Hydrogen in a lens-shaped cavity and an electric field

Hard paraboloids keep an electron to r + z < 3 and r − z < 4, with H = −½∇² − 1/r − 0.2z, in atomic units. Enclose E, the lowest level with L_z = 0, in the 3D continuum.

Bounds are rounded outwards (lower ones down, upper ones up), as are the least and greatest ratios before they are added. Gaps come from the printed numbers.

The cavity runs from z = −2 to 1.5, so the free atom gives E ≥ −0.5 − 0.3.

With ξ = r + z, η = r − z and ψ = f(ξ)g(η), r(H − ε)ψ/ψ = α(ξ) + β(η) − 1, where
  αf = −ξf″ − f′ + (−0.05ξ² − ½εξ)f,
  βg = −ηg″ − g′ + (0.05η² − ½εη)g.
For positive f and g that vanish at the wall, min α + min β ≥ 1 proves E ≥ ε, and max α + max β ≤ 1 proves E ≤ ε, since (H − ε)ψ/ψ then has one sign (Barta). Put ξ = 3t in f and η = 4t in g, with derivatives in t from now on. When a quotient's numerator and denominator are expanded in t^j(1 − t)^(n − j), it is a weighted mean of the ratios of their coefficients.

At ε = −0.21:
  6αf = −2t f″ − 2f′ + (1.89t − 2.7t²)f, and a finite α needs f″(1) = −f′(1),
  f = (1 − t)(58 − 31t + 15t² − 7t³ + t⁴) = 58 − 89t + 46t² − 22t³ + 8t⁴ − t⁵,
  α = (178 − 80.38t − 9.19t² + 62.05t³ − 53.73t⁴ + 20.79t⁵ − 2.7t⁶)/[6(58 − 31t + 15t² − 7t³ + t⁴)],
  with ratios 178/348 ≈ 0.51149, 987.62/1902 ≈ 0.51925, 2258.91/4380 ≈ 0.51573, 2781.49/5418 ≈ 0.51338, 1943.48/3780 ≈ 0.51415, 728.82/1404 ≈ 0.51910, 114.84/216 ≈ 0.53167.
  βg = −0.25t g″ − 0.25g′ + (0.42t + 0.8t²)g, and a finite β needs g″(1) = −g′(1),
  g = (1 − t)(24 − 24t + 11t² − t³) = 24 − 48t + 35t² − 12t³ + t⁴,
  β = (12 − 12.92t + 13.12t² − 14.58t³ + 8.38t⁴ − 0.8t⁵)/(24 − 24t + 11t² − t³),
  with ratios 12/24 ≈ 0.50000, 47.08/96 ≈ 0.49042, 81.44/155 ≈ 0.52542, 67.26/128 ≈ 0.52547, 26.9/55 ≈ 0.48909, 5.2/10 ≈ 0.52000.
Since 0.5114 + 0.4890 > 1, E ≥ −0.21.

At ε = −0.16:
  3αf = −t f″ − f′ + (0.72t − 1.35t²)f,
  f = (1 − t)(66 − 32t + 14t² − 7t³ + t⁴) = 66 − 98t + 46t² − 21t³ + 8t⁴ − t⁵,
  α = (98 − 38.48t − 9.14t² + 28.28t³ − 23.94t⁴ + 10.17t⁵ − 1.35t⁶)/[3(66 − 32t + 14t² − 7t³ + t⁴)],
  with ratios 98/198 ≈ 0.49495, 549.52/1092 ≈ 0.50322, 1268.46/2532 ≈ 0.50097, 1566.92/3147 ≈ 0.49791, 1091.26/2202 ≈ 0.49558, 406.17/819 ≈ 0.49593, 63.54/126 ≈ 0.50429.
  βg = −0.25t g″ − 0.25g′ + (0.32t + 0.8t²)g,
  g = (1 − t)(28 − 27t + 12t² − t³) = 28 − 55t + 39t² − 13t³ + t⁴,
  β = (13.75 − 16.29t + 17.76t² − 17.76t³ + 9.28t⁴ − 0.8t⁵)/(28 − 27t + 12t² − t³),
  with ratios 13.75/28 ≈ 0.49107, 52.46/113 ≈ 0.46425, 90.1/184 ≈ 0.48967, 75.28/153 ≈ 0.49203, 30.63/66 ≈ 0.46409, 5.94/12 ≈ 0.49500.
Since 0.5043 + 0.4950 < 1, E ≤ −0.16.

Polynomials fitted to flatten α and β do better, and are checked exactly. Numerical solutions guide the fits and each ε. The ranges are taken at ε ≈ E, and gaps are relative to the free level's binding 1/2. Degree 2 gave no enclosure.
degree | range of α | range of β | lower | upper | relative gap | seconds
3 | 0.10 | 0.055 | −0.47 | −0.07 | 0.80 | 0.2
4 | 0.017 | 0.0081 | −0.211 | −0.169 | 0.084 | 0.1
6 | 1.9e-4 | 3.7e-4 | −0.18633 | −0.18551 | 0.0016 | 0.1
8 | 7.6e-7 | 8.3e-6 | −0.185943 | −0.185929 | 2.8e-5 | 0.2
11 | 2.4e-10 | 4.3e-9 | −0.1859357697 | −0.1859357630 | 1.3e-8 | 0.2
α and β approach the separation constants 0.5070 and 0.4930 (uncertified).

Varying the limit on r + z:
limit on r + z | lower | upper
2.1 | 0.14164 | 0.14165
2.7 | −0.10585 | −0.10584
3 | −0.18594 | −0.18593
4.2 | −0.36694 | −0.36693